Three-index conditions on a few orbitals: doublet CuC, (13e, 9o)

The bond length is set to 1.80 Å. H is the Coulomb Hamiltonian of 13 electrons in the 9 natural orbitals of a ²B₁ CASSCF/cc-pVDZ solution, with 11 inner orbitals (7 a₁, 2 b₁, 2 b₂) kept full. This finite model is defined by its integrals in double precision, and its lower bounds say nothing about the continuum.

Orbitals (C2v labels; main atomic weights):
1 (a₂): Cu 3dδ
2 (a₁): C 2sσ
3 (b₁): Cu 3dπ
4 (a₁): σ on Cu; Cu 3d 69%, Cu 4s 25%
5 (a₁): σ; C 2p 56%, Cu 3d 19%
6 (b₂): Cu 3dπ
7 (b₁): C 2pπ
8 (a₁): σ*; Cu 4s 48%, C 2p 37%
9 (b₂): π*; C 2p 79%, Cu 3d 11%, non-valence 10%

The determinant Φ with occupations |222222100⟩ and unpaired spins up lies at −1676.5687 hartree. E is H's lowest doublet eigenvalue, in millihartree (mEh) from there, and −E will be called the correlation energy. On which orbitals must T1 and T2′ be imposed to mend the DQG lower bound?

Energy bounds are rounded outwards (lower ones down, upper ones up). The gaps and percentages that follow come from the printed numbers.

⟨H⟩ is linear in the one- and two-electron density matrices (the moments), so its minimum under conditions that every state obeys is a lower bound, here certified in interval arithmetic. The minimizing moments are called the optimum. With annihilators a, occupations n = a†a and their total N, ⟨B†B⟩ ≥ 0 for any linear combination B of monomials aa (D), a†a† (Q) or a†a (G). For aaa (T1) or a†aa (T2), the three-electron terms cancel in ⟨B†B + BB†⟩ ≥ 0. T2′ is ⟨B†B + CC†⟩ ≥ 0, where C is of type a†aa and B adds single annihilators to it. With S_z = S = 1/2, the sum rules are ⟨X(N↑ − 7)⟩ = ⟨X(N↓ − 6)⟩ = ⟨XS₊⟩ = 0 for X = 1 or a†a.

Full CI (470 ²B₁ functions) gives a state Ψ with the leading weights |222222100⟩ 0.833, |222211111⟩ 0.028, |222202120⟩ 0.023, |222220102⟩ 0.022, |222121111⟩ 0.017, |222022120⟩ 0.011 and occupations 2.000, 1.987, 1.976, 1.940, 1.889, 1.862, 1.023, 0.172, 0.150. Ψ proves E ≤ −133.936 and is numerically exact, so a lower bound's gap to that is its own slack. DQG gives E ≥ −145.30 in 3.0 s, a gap of 11.364 mEh, or 8.5% of the correlation energy.

Restricted to k orbitals, T1 and T2′ are matrices with one row for each operator, or C(2k,3) + 2k C(2k,2) + 2k rows. The DQG optimum, with (uncertified) occupations 1.999, 1.977, 1.971, 1.925, 1.863, 1.852, 1.039, 0.190, 0.184, violates them by over 10⁻⁵ on 7 of the 36 pairs, 39 of the 84 triples and 92 of the 126 quadruples of orbitals. An eigenvalue is the least value of a condition's mean square over B with coefficients of norm 1. Each line below adds the conditions on one of the most violated sets to DQG, or on all sets of a size at once, as separate matrices.
orbitals | rows | lowest eigenvalue | E ≥ | DQG gap closed
{2,7} | 32 | −0.0027 | −145.21 | 0.8%
{2,6} | 32 | −0.0013 | −145.26 | 0.4%
{4,5,8} | 116 | −0.010 | −144.93 | 3.3%
{6,7,9} | 116 | −0.0051 | −145.18 | 1.1%
{5,6,9} | 116 | −0.0050 | −145.24 | 0.5%
{4,5,8,9} | 288 | −0.018 | −144.47 | 7.3%
{4,5,7,8} | 288 | −0.016 | −144.65 | 5.7%
{2,4,5,8} | 288 | −0.014 | −143.87 | 13%
{4,5,6,8} | 288 | −0.012 | −144.64 | 5.8%
all pairs | 1152 | – | −145.14 | 1.4%

Now grow the best of those quadruples, 2 [C 2sσ], 4 [σ on Cu], 5 [σ] and 8 [σ*], by adding each time the orbital that exposes the lowest eigenvalue. The DQG optimum violates T1 on the set. For B = a₈↓a₅↓a₄↓ (braces are anticommutators), {B†, B} = n₄↓n₅↓n₈↓ + (1−n₄↓)(1−n₅↓)(1−n₈↓) = 1 − n₄↓ − n₅↓ − n₈↓ + n₄↓n₅↓ + n₄↓n₈↓ + n₅↓n₈↓ has the mean 0.0021 in Ψ, but −0.0019 in that optimum.
The DQG optimum violates T2′ on the set. Take B₁ = a†₂↑a₈↓a₄↓ and B₂ = a†₂↑a₄↓a₂↓.
rounded mean of | Ψ | DQG
{B₁†, B₁} = (1−n₂↑)n₄↓n₈↓ + n₂↑(1−n₄↓)(1−n₈↓) = n₂↑ − n₂↑n₄↓ − n₂↑n₈↓ + n₄↓n₈↓ | 0.0024 | 0.0070
{B₂†, B₂} = (1−n₂↑)n₂↓n₄↓ + n₂↑(1−n₂↓)(1−n₄↓) | 0.0003 | −0.0004
{B₁†, B₂} = −[(1−n₂↑)n₄↓ − n₂↑(1−n₄↓)]a†₈↓a₂↓ = (n₂↑ − n₄↓)a†₈↓a₂↓ | 0.0001 | 0.0043
The last column's −0.0004 for B₂ is already impossible, and the cross term makes it worse. For B = B₁ − 2B₂, ⟨B†B + BB†⟩ = 0.0070 − 4×0.0004 − 4×0.0043 = −0.0118, against 0.0032 in Ψ. With 288 rows on {2,4,5,8} (3.6 s), E ≥ −143.87: 13% of the DQG gap is closed.

Adding orbital 1, 3, 6, 7 or 9 would expose an eigenvalue of −0.00097, −0.0036, −0.0083, −0.0063 or −0.0093, so 9 [π*] is next. The previous optimum violates T2′ on the enlarged set. Take B₁ = a†₄↑a₉↓a₂↓ and B₂ = a†₂↑a₉↓a₂↓.
rounded mean of | Ψ | optimum
{B₁†, B₁} = n₂↓(1−n₄↑)n₉↓ + (1−n₂↓)n₄↑(1−n₉↓) = n₄↑ − n₂↓n₄↑ + n₂↓n₉↓ − n₄↑n₉↓ | 0.0089 | 0.0062
{B₂†, B₂} = (1−n₂↑)n₂↓n₉↓ + n₂↑(1−n₂↓)(1−n₉↓) | 0.0005 | 0.0000
{B₁†, B₂} = −[n₂↓n₉↓ − (1−n₂↓)(1−n₉↓)]a†₂↑a₄↑ = (1 − n₂↓ − n₉↓)a†₂↑a₄↑ | −0.0006 | −0.0016
In the last column B₂ has a mean square of about zero, which by Cauchy–Schwarz leaves no room for such a cross term. For B = B₁ + 3B₂, ⟨B†B + BB†⟩ = 0.0062 + 9×0.0000 − 6×0.0016 = −0.0034, against 0.0098 in Ψ. With 580 rows on {2,4,5,8,9} (4.1 s), E ≥ −143.23: 18% of the DQG gap is closed.

Adding orbital 1, 3, 6 or 7 would expose an eigenvalue of −0.0018, −0.0044, −0.016 or −0.0083, so 6 [Cu 3dπ] is next. The previous optimum violates T1 on the enlarged set. Take B₁ = a₆↓a₂↓a₂↑ and B₂ = a₉↓a₉↑a₆↓.
rounded mean of | Ψ | optimum
{B₁†, B₁} = n₂↑n₂↓n₆↓ + (1−n₂↑)(1−n₂↓)(1−n₆↓) = 1 − n₂↑ − n₂↓ − n₆↓ + n₂↑n₂↓ + n₂↑n₆↓ + n₂↓n₆↓ | 0.929 | 0.934
{B₂†, B₂} = n₆↓n₉↑n₉↓ + (1−n₆↓)(1−n₉↑)(1−n₉↓) | 0.006 | 0.001
{B₁†, B₂} = [n₆↓ + (1−n₆↓)]a†₂↑a†₂↓a₉↓a₉↑ = a†₂↑a†₂↓a₉↓a₉↑ | −0.063 | −0.079
In the last column the cross term's size exceeds the Cauchy–Schwarz limit √(0.934×0.001) = 0.031. For B = B₁ + 8B₂, ⟨B†B + BB†⟩ = 0.934 + 64×0.001 − 16×0.079 = −0.266, against 0.305 in Ψ.
The previous optimum violates T2′ on the enlarged set. For B = a†₅↓a₉↓a₆↓, {B†, B} = (1−n₅↓)n₆↓n₉↓ + n₅↓(1−n₆↓)(1−n₉↓) = n₅↓ − n₅↓n₆↓ − n₅↓n₉↓ + n₆↓n₉↓ has the mean 0.006 in Ψ, but −0.003 in that optimum. With 1,024 rows on {2,4,5,6,8,9} (7.4 s), E ≥ −140.21: 45% of the DQG gap is closed.

Adding orbital 1, 3 or 7 would expose an eigenvalue of −0.0018, −0.0048 or −0.0076, so 7 [C 2pπ] is next. The previous optimum violates T2′ on the enlarged set. For B = a†₂↓a₇↓a₂↑, {B†, B} = n₂↑(1−n₂↓)n₇↓ + (1−n₂↑)n₂↓(1−n₇↓) = n₂↓ − n₂↑n₂↓ + n₂↑n₇↓ − n₂↓n₇↓ has the mean 0.0005 in Ψ, but −0.0012 in that optimum. With 1,652 rows on {2,4,5,6,7,8,9} (10 s), E ≥ −138.73: 58% of the DQG gap is closed.

Adding orbital 1 or 3 would expose an eigenvalue of −0.0019 or −0.0070, so 3 [Cu 3dπ] is next. With 2,496 rows on {2,3,4,5,6,7,8,9} (20 s), E ≥ −135.626: 85% of the DQG gap is closed.

Orbital 1 [Cu 3dδ] comes last. With 3,588 rows on {1,2,3,4,5,6,7,8,9} (42 s), E ≥ −134.634: 94% of the DQG gap is closed, and 0.698 mEh (0.52% of the correlation energy) is left.

So 7 of the 9 orbitals, with 46% of the rows, bring 62% of what all 9 gain.